Two spin-½ fermions in a tilted box with a barrier, in one dimension

Two spin-½ fermions (ħ = m = 1) move in the continuum between hard walls at x = ±6, in the potential v(x) = 0.1x + 4χ[−0.5, 0.5], where χ is 1 on its interval and 0 elsewhere. They have the Gaussian repulsion w(r) = exp(−4r²). E is the lowest singlet, and E′ the lowest triplet.

Bounds, including those on one-particle levels and Onsager's cost, are rounded outwards (lower ones down, upper ones up). Gaps come from the printed numbers.

The lowest one-particle levels are:
orbital | free wavenumber | energy to first order in v | certified at least
1 | (1/12)π | 0.034 + 0.663 | −0.189
2 | (1/6)π | 0.137 + 0.015 | 0.274
3 | (1/4)π | 0.308 + 0.633 | 0.425
4 | (1/3)π | 0.548 + 0.058 | 0.884
5 | (5/12)π | 0.857 + 0.579 | 0.988
6 | (1/2)π | 1.234 + 0.121 | 1.591
7 | (7/12)π | 1.679 + 0.509 | 1.973
Dropping w gives E ≥ −2 × 0.189 = −0.378.

Onsager: w is positive definite, so the two particles with countercharges 0.5 and 0.4 at −4.25 and −2.75 have energy ≥ 0, self-terms included. In place of their repulsion, v gains 0.5w(|x + 4.25|) + 0.4w(|x + 2.75|), at a cost of ½(2 + 0.5² + 0.4²)w(0) + 0.2w(1.5) ≤ 1.206. The new levels give E ≥ 2 × 0.035 − 1.206 = −1.136, worse than dropping w.

A preliminary trial state gives E ≤ −0.18. Bazley's inequality w ≥ P[P(w + c)⁻¹P]⁻¹P − c holds for any projection P and shift c > 0. If P keeps the orbital products with energy under the cutoff −0.18 + c, all others stay at or above −0.18, and a finite matrix gives the bound. For the orbitals (1,1) alone, ⟨w⟩ ≈ 0.237 would become 1/2.466 − 0.3 ≈ 0.106 at c = 0.3. The cutoff 0.12 keeps (1,1) and (1,2), where 1/(w + 0.3) ≈ [[2.466, −0.173], [−0.173, 2.333]]. From unrounded entries and orbital energies, H becomes [[−0.269, 0.030], [0.030, 0.217]], which gives −0.271. The best trial state's main configurations in the first eight orbitals have these uncertified weights.
orbitals | energy | in that matrix's lowest state | in the best trial state
(1,1) | −2 × 0.189 = −0.378 | 0.9962 | 0.9608
(2,2) | 2 × 0.274 = 0.548 | left out | 0.0190
(1,2) | −0.189 + 0.274 = 0.085 | 0.0038 | 0.0096
(1,5) | −0.189 + 0.988 = 0.799 | left out | 0.0058
(5,5) | 2 × 0.988 = 1.976 | left out | 0.0018
(2,7) | 0.274 + 1.973 = 2.247 | left out | 0.0006
(2,5) | 0.274 + 0.988 = 1.262 | left out | 0.0006
all others | – | under 0.0005 | 0.0018

Rayleigh–Ritz gives upper bounds, and gaps are relative to w's effect, 0.191.
c | cutoff | states | lower | upper | gap | time
0.3 | 0.12 | 2 | −0.28 | −0.14 | 73% | 20 ms
1 | 0.82 | 7 | −0.216 | −0.172 | 23% | 20 ms
3 | 2.82 | 24 | −0.193 | −0.181 | 6.3% | 20 ms
10 | 9.82 | 102 | −0.18718 | −0.18619 | 0.52% | 30 ms
30 | 29.82 | 330 | −0.186872 | −0.186844 | 0.015% | 0.097 s
So −0.186872 ≤ E ≤ −0.186844. The trial state has ⟨w⟩ ≈ 0.147 and largest natural occupations 1.951, 0.043, 0.005, 0.001.

The same method encloses the other state.
state | bound without w | main orbitals and weight | lower | upper | minus E
lowest triplet | 0.085 | (1,2), over 99% | 0.098644 | 0.098686 | [0.285488, 0.285558]

Other repulsions give:
w | E | E′ − E
0.1 exp(−4r²) | [−0.35337, −0.35335] | [0.44095, 0.44102]
0.25 exp(−4r²) | [−0.32046, −0.32044] | [0.40997, 0.41004]
0.5 exp(−4r²) | [−0.27042, −0.27039] | [0.36306, 0.36313]
1.5 exp(−4r²) | [−0.12209, −0.12205] | [0.22630, 0.22640]